Gap between bands −2 and −1 in the continuum model of graphene twisted by 2°, with a 20 meV bias

Write wave vectors in the basis of two unit moiré reciprocal vectors, the second 60° anticlockwise of the first, so that G has integer entries and K = (1/3, 1/3). In one valley and in meV, layer 1 has 600 σ·p + 10 with p = k + G + K, and layer 2 has 600 σ·p − 10 with p = k + G − K. Tunnelling from 2 to 1 is T = Σ (90 + 120 σ·n) exp(iq·r), over q = (−1/3, −1/3), (2/3, −1/3), (−1/3, 2/3), where n is q's direction turned anticlockwise by 90°. Number the bands in order as …, −1, 1, …, continuing from the bare cones. Bound Δ = min E₋₁(k) − max E₋₂(k).

Bounds, including those on ‖W‖ and |k| below, are rounded outwards (lower ones down, upper ones up). Percentages and bounds on Δ come from the printed numbers.

T is 90 times one sum of three phases on its diagonal, and 120 times two others off it, and the three sums' squared sizes add up to 9. So W, which is all of H but the kinetic term, has ‖W‖ ≤ 3√(90² + 120²) + 10 ≤ 460.

H has no lowest level, so a truncated matrix A gives no bound by itself. In the window |E| < 320, and for |k| ≤ 0.578, an omitted wave keeps a margin d = 600(|G ± K| − 0.578) − 460 − 320. If every d is positive, the omitted block of H − E has an inverse between ±1/d, even while W is being switched on. So by the Schur complement, with N states kept, bands −2 and −1 lie between levels N/2 − 1 and N/2 of A − R and the same levels of A + R, where R = Σ W|p⟩⟨p|W/d over the omitted states. A bound counts only if it falls inside the window. Where a coarse search puts the edges:

states | least d | E₋₂ at (1/6, 0), in A | certified | E₋₁ at Γ, in A | certified
24 | 600(√(7/3) − 0.578) − 780 ≈ −210 | −152.94 | no bound | −119.72 | no bound
48 | 600(√(13/3) − 0.578) − 780 ≈ 122 | −152.02 | [−153.5, −150.0] | −118.78 | [−120.4, −116.7]
108 | 600(√(25/3) − 0.578) − 780 ≈ 605 | −151.989 | [−151.990, −151.988] | −118.761 | [−118.761, −118.760]

In A, E₋₂ is too low with 24 or 48 states, and E₋₁ is too low with 24 or 48 states. Threefold rotations leave 1/3 of the zone, a polygon with corners Γ = (0, 0), M′ = (1/2, −1/2), M = (0, 1/2), K′ = (2/3, −1/3) and K = (1/3, 1/3).

k | bare cones | E₋₂ | E₋₁
Γ | −346, −346 | [−168.0, −167.9] | [−118.8, −118.7]
M′ | −173, −173 | [−231.3, −231.2] | [−47.2, −47.1]
K | −346, 0 | [−263.2, −263.0] | [−2.7, −2.6]
K′ | −346, 0 | [−273.6, −273.4] | [2.6, 2.7]

A is affine in k. On a triangle, the top Ritz value of A + R in the centre's states up to band −2 is convex, and so greatest at a corner. Six triangles give E₋₂ ≤ −114.3:

corners | top Ritz value there
Γ, M, (1/6, 1/6) | −120.8, −218.6, −189.7
Γ, (1/3, −1/6), K | −114.3, −119.8, −222.6
Γ, M′, (1/3, −1/6) | −121.1, −218.9, −194.6
(1/6, 1/6), M, K | −190.0, −216.3, −248.7
(1/3, −1/6), M′, K′ | −195.0, −217.5, −259.9
(1/3, −1/6), K′, K | −161.3, −249.1, −169.5

For E₋₁, add to A − R a large multiple of the projector on the centre's states up to band −2. By its rank, the least eigenvalue is still at most the level that bounds E₋₁. That is concave, and so least at a corner. Six triangles give E₋₁ ≥ −147.9:

corners | least eigenvalue there
Γ, M, (1/6, 1/6) | −147.8, −63.8, −62.9
Γ, (1/3, −1/6), K | −146.6, −124.0, −71.9
Γ, M′, (1/3, −1/6) | −147.9, −63.2, −59.7
(1/6, 1/6), M, K | −63.8, −63.4, −20.3
(1/3, −1/6), M′, K′ | −60.8, −62.1, −13.9
(1/3, −1/6), K′, K | −77.1, −36.6, −115.5

Conversely, E₋₂ ≥ −151.8865 at about (0.156, 0.004), found by the bisection below, and E₋₁ ≤ −118.7603 at Γ, so Δ ≤ 33.1262. The slack is the distance to that, as a share of its size. Now bisect the worst cell repeatedly, each half keeping its parent's bound if that is better.

triangles | max E₋₂ ≤ | min E₋₁ ≥ | Δ ≥ | slack | time
6 + 6 | −114.3 | −147.9 | −33.6 | 201% | 0.2 s
24 + 24 | −146.6 | −123.9 | 22.7 | 31% | 0.99 s
100 + 100 | −151.843 | −118.761 | 33.082 | 0.13% | 4.2 s
400 + 100 | −151.8856 | −118.7610 | 33.1246 | 0.0048% | 10 s

So 33.1246 ≤ Δ ≤ 33.1262 meV. Discarding the cells whose bounds rule them out puts the maximum within 0.006 of (0.156, 0.004) and the minimum within 0.0091 of Γ, up to symmetry, so the gap is indirect.